Beyond T2 with three-electron density matrices: singlet PH₂⁺ with P–H1 at 2.1 Å, (6e, 6o)

The model geometry, chosen for the singlet, is C2v, with these bond lengths in Å: each P–H 1.44. Angle: H1–P–H2 92°. From there P–H1 is set to 2.1 Å, the pieces moving rigidly. H is the Coulomb Hamiltonian of 6 electrons in the 6 natural orbitals of a ¹A′ CASSCF/def2-SVP solution, with 5 inner orbitals (4 a′, 1 a″) kept full. This finite model is defined by its integrals in double precision, and its lower bounds say nothing about the continuum.

Orbitals (Cs labels; main atomic weights):
1 (a′): σ(P–H2); H2 1s 37%, P 3s 36%
2 (a′): on P; P 3s 50%, P 3p 37%
3 (a′): σ(P–H1); P 3p 60%, H1 1s 38%
4 (a′): σ*(P–H1); H1 1s 57%, P 3p 41%
5 (a″): P 3pπ
6 (a′): σ*(P–H2); H2 1s 52%, P 3p 38%

The determinant Φ with occupations |222000⟩ lies at −341.3330 hartree. E is H's lowest singlet eigenvalue, in millihartree (mEh) from there, and −E will be called the correlation energy. How much of the gap that the two-electron conditions leave do the four three-electron conditions close, and which of them matter?

Energy bounds are rounded outwards (lower ones down, upper ones up). The gaps and percentages that follow come from the printed numbers.

⟨H⟩ is linear in the one- and two-electron density matrices (the moments), so its minimum under conditions that every state obeys is a lower bound, here certified in interval arithmetic. The minimizing moments are called the optimum. With annihilators a, occupations n = a†a and their total N, ⟨B†B⟩ ≥ 0 for any linear combination B of monomials aa (D), a†a† (Q) or a†a (G). For aaa (T1) or a†aa (T2), the three-electron terms cancel in ⟨B†B + BB†⟩ ≥ 0. The moments are spin-invariant, and obey the sum rules ⟨X(N − 6)⟩ = ⟨XS_z⟩ = 0 for X = 1 or a†a.

Full CI (100 ¹A′ functions) gives a state Ψ with the leading weights |222000⟩ 0.887, |220200⟩ 0.063, |202020⟩ 0.017, |211020⟩ 0.0086, |022002⟩ 0.0054, |211200⟩ 0.0035. Ψ proves E ≤ −81.5073 and is numerically exact, so a lower bound's gap to that is its own slack. With two-electron moments alone:
conditions | E ≥ | gap | gap over −E | seconds
DQG | −87.60 | 6.0927 | 7.5% | 0.1
DQG+T1 | −82.954 | 1.4467 | 1.8% | 0.2
DQG+T1+T2 | −81.5583 | 0.0510 | 0.063% | 1.2

T1 and T2 each ask only that a sum of two squares be positive. With three-electron moments as further unknowns, each square can be held positive alone: ⟨B†B⟩ ≥ 0 for B of type aaa (D3) and a†a†a† (Q3), which add up to T1, and a†aa (E3) and a†a†a (F3), which add up to T2. The sum rules, now also with X = a†a†aa, tie the 20 electron triples to the 15 pairs. The unknowns grow from 237 to 1,707, and the new conditions are matrices of these sizes, by spatial symmetry.
operators | a′ | a″
D3, Q3, spin 1/2 | 45 | 25
D3, Q3, spin 3/2 | 10 | 10
E3, F3, spin 1/2 | 140 | 76
E3, F3, spin 3/2 | 55 | 35

Each line below adds some of them to DQG+T1+T2. An eigenvalue is the least value of a condition's mean square over B with coefficients of norm 1, and the last column has those below −10⁻⁵ of the conditions left out, at the optimum found. That optimum is uncertified. Its three-electron moments do not enter ⟨H⟩ and need not be unique, so one violated inequality can sometimes be mended at no cost, even where the whole condition cannot.
added | E ≥ | gap over −E | share of the DQG+T1+T2 gap closed | seconds | eigenvalues
D3 and Q3 | −81.5569 | 0.061% | 2.7% | 5.6 | E3 −0.00060, F3 −0.00097
E3 | −81.5276 | 0.025% | 60% | 7.9 | Q3 −0.00015, F3 −0.00027
F3 | −81.5245 | 0.021% | 66% | 7.5 | D3 −0.00046, Q3 −0.00002, E3 −0.00053
E3 and F3 | −81.5086 | 0.0016% | 97% | 12 | –
all four | −81.5085 | 0.0015% | 98% | 12 | –

With D3 and Q3, the optimum violates F3, for example on orbitals 1 [σ(P–H2)], 3 [σ(P–H1)], 4 [σ*(P–H1)] and 6 [σ*(P–H2)]. Take B₁ = a†₄↑a†₆↑a₁↓ and B₂ = a†₃↑a†₆↑a₆↓.
rounded mean of | Ψ | optimum
B₁†B₁ = n₁↓(1−n₄↑)(1−n₆↑) = n₁↓ − n₁↓n₄↑ − n₁↓n₆↑ + n₁↓n₄↑n₆↑ | 0.91478 | 0.91460
B₂†B₂ = (1−n₃↑)(1−n₆↑)n₆↓ | 0.00036 | 0.00021
B₁†B₂ = (1−n₆↑)a†₁↓a†₃↑a₆↓a₄↑ | −0.01786 | −0.01807
In the last column the cross term's size exceeds the Cauchy–Schwarz limit √(0.91460×0.00021) = 0.01386. For B = B₁ + 37B₂, ⟨B†B⟩ = 0.91460 + 1369×0.00021 − 74×0.01807 = −0.13509, against 0.08598 in Ψ. T2 lets this pass, because the optimum's ⟨BB†⟩ is about 0.95, which makes up for it. Imposing this 2×2 block alone gives E ≥ −81.5567, closing 0.4% of the gap of that rung.

The optima can be compared with Ψ. In this selection, n with no arrow counts both spins, and S is an orbital's spin.
rounded mean of | Ψ | all four | DQG+T1+T2 | DQG
n₁ | 1.980 | 1.980 | 1.980 | 1.974
n₂ | 1.937 | 1.937 | 1.937 | 1.930
n₃ | 1.850 | 1.850 | 1.850 | 1.840
n₄ | 0.143 | 0.143 | 0.143 | 0.152
n₅ | 0.062 | 0.062 | 0.063 | 0.073
n₆ | 0.027 | 0.027 | 0.027 | 0.032
a†₄↑a†₄↓a₃↓a₃↑ | −0.246 | −0.246 | −0.246 | −0.250
a†₅↑a†₅↓a₂↓a₂↑ | −0.134 | −0.134 | −0.134 | −0.140
a†₆↑a†₆↓a₁↓a₁↑ | −0.077 | −0.077 | −0.077 | −0.088
S₂·S₃ | −0.009 | −0.009 | −0.009 | −0.007
S₁·S₂ | −0.004 | −0.004 | −0.004 | −0.004

So −81.5085 ≤ E ≤ −81.5073. The three-electron conditions divide the gap by about 0.0510/0.0012 = 43, for 10 times the run time.